A particle in a polyiamond of 26 triangles

·· ·· ·· ▼A ▲B ·· ·· ·· ··
·· ·· ·· ▲C ▼D ▲E ▼F ·· ··
·· ·· ·· ▼G ▲H ▼I ▲J ▼K ··
·· ·· ▼L ▲M ▼N ▲O ▼P ▲Q ▼R
▲S ▼T ▲U ▼V ▲W ▼X ▲Y ▼Z ··

These equilateral triangles of side 1 are joined along their common edges. Bound the lowest eigenvalue λ₁ of the continuum −∇² with hard walls. Which corners limit the accuracy?

Bounds are rounded outwards (lower ones down, upper ones up), and the tabulated levels μ are rounded down. Gaps come from the printed bounds.

The area is 13√3/2, so Faber–Krahn gives λ₁ ≥ 1.613. Along the three lattice directions, chord lengths ℓ are at most (4, 4, 4) in N; (5, 4, 3) in I and P; (4, 4, 3) in H, O and X. Each chord costs at least π²/ℓ², |∇ψ|² is 2/3 of the three squared derivatives' sum, and no triangle, listed or not, has a smaller Σ1/ℓ² than the first, so λ₁ ≥ (2π²/3)(1/16 + 1/16 + 1/16) ≥ 1.233.

Crouzeix–Raviart functions are linear on each triangle and match only at edge midpoints. Their lowest level μ obeys μu = 16u − 4s, where s sums u over the other edges of an edge's two triangles. By Collatz–Wielandt, the largest s/u for any positive u on the 29 inner edges bounds μ from below:

edge | u | s | s/u ≤
AB | 6 | 21 | 3.500
BD | 21 | 6 + 25 + 42 = 73 | 3.477
CD | 25 | 21 + 24 + 42 = 87 | 3.480
CG | 24 | 25 + 58 = 83 | 3.459
DE | 42 | 21 + 25 + 32 + 69 = 147 | 3.500
EF | 32 | 42 + 69 = 111 | 3.469
EI | 69 | 42 + 32 + 86 + 82 = 242 | 3.508
GH | 58 | 24 + 86 + 92 = 202 | 3.483
HI | 86 | 69 + 58 + 92 + 82 = 301 | 3.500
HN | 92 | 58 + 86 + 80 + 99 = 323 | 3.511
IJ | 82 | 69 + 86 + 48 + 84 = 287 | 3.500
JK | 48 | 82 + 84 = 166 | 3.459
JP | 84 | 82 + 48 + 95 + 70 = 295 | 3.512
LM | 38 | 80 + 52 = 132 | 3.474
MN | 80 | 92 + 38 + 52 + 99 = 281 | 3.513
MV | 52 | 38 + 80 + 28 + 36 = 182 | 3.500
NO | 99 | 92 + 80 + 95 + 80 = 347 | 3.506
OP | 95 | 84 + 99 + 80 + 70 = 333 | 3.506
OX | 80 | 99 + 95 + 45 + 42 = 281 | 3.513
PQ | 70 | 84 + 95 + 30 + 35 = 244 | 3.486
QR | 30 | 70 + 35 = 105 | 3.500
QZ | 35 | 70 + 30 + 22 = 122 | 3.486
ST | 3 | 9 | 3.000
TU | 9 | 3 + 28 = 31 | 3.445
UV | 28 | 52 + 9 + 36 = 97 | 3.465
VW | 36 | 52 + 28 + 45 = 125 | 3.473
WX | 45 | 80 + 36 + 42 = 158 | 3.512
XY | 42 | 80 + 45 + 22 = 147 | 3.500
YZ | 22 | 35 + 42 = 77 | 3.500

So μ ≥ 16 − 4×281/80 = 39/20, from MN and OX. Liu's bound 1/λ₁ ≤ 1/μ + (0.1893h)² allows for what such functions miss on triangles of side h. With h = 1 it gives λ₁ ≥ 1.822. From above, take a continuous piecewise linear ψ with these values on the lattice with h = 1/2, where dots lie on the wall:

             ·   ·   ·
               ·   0   ·
                 ·   2   ·   ·   ·
               ·   4   5   3   ·
             ·   4   9   9   ·   ·   ·
               ·   8  14  12   5   ·
         ·   ·   ·  14  18  13   ·   ·   ·
           ·   4  12  19  18  11   4   ·
     ·   ·   ·   8  15  17  14   7   ·
   ·   0   1   3   7  10   9   6   ·
 ·   ·   ·   ·   ·   ·   ·   ·   ·

With Σψ² = 3431 and Σψψ′ = 8555 over neighbouring pairs, λ₁ ≤ 32(10293 − 8555)/(10293 + 8555) ≤ 2.951. On finer meshes, the same two methods give:

h | edges | μ | lower | upper | gap/upper | time
1/2 | 136 | 2.338 | 2.290 | 2.942 | 22% | 9 ms
1/4 | 584 | 2.483 | 2.469 | 2.715 | 9.1% | 20 ms
1/8 | 2416 | 2.544 | 2.540 | 2.638 | 3.7% | 40 ms
1/16 | 9824 | 2.569 | 2.568 | 2.609 | 1.6% | 0.3 s (also bounding λ₂ to λ₅)

The finest mesh also proves λ₂ ≥ ρ = 4.92. For a normalized trial state u of energy Λ < ρ and a field σ with div σ = −Λu, let η² = ∫|σ − ∇u|². Lehmann–Goerisch gives 1/λ₁ ≤ 1/Λ + ρη²/(Λ²(ρ − Λ)).

degree | triangles | η² | lower | upper Λ | gap/upper | time
2 | 104 | 0.075 | 2.48 | 2.641 | 6.1% | 10 ms
4 | 104 | 0.020 | 2.559 | 2.601 | 1.6% | 20 ms
2 | 232, graded | 0.0102 | 2.575 | 2.5972 | 0.85% | 20 ms
4 | 360, graded | 9.2×10⁻⁵ | 2.58816 | 2.588361 | 0.0078% | 50 ms

At a corner of angle θ, ψ grows as r to the power 180°/θ. With degree 4 and no grading, the small triangles that touch singular corners hold these shares of η²:

corner shared by | angle | exponent | share
GHLMN | 300° | 3/5 | 39.1%
JKPQR | 300° | 3/5 | 28.8%
EFIJK | 300° | 3/5 | 23.2%
LMTUV | 300° | 3/5 | 7.4%
BDEF | 240° | 3/4 | 0.8%
ABCD | 240° | 3/4 | 0.3%
the other four together | – | – | <0.1%

The rest of the mesh holds 0.4%.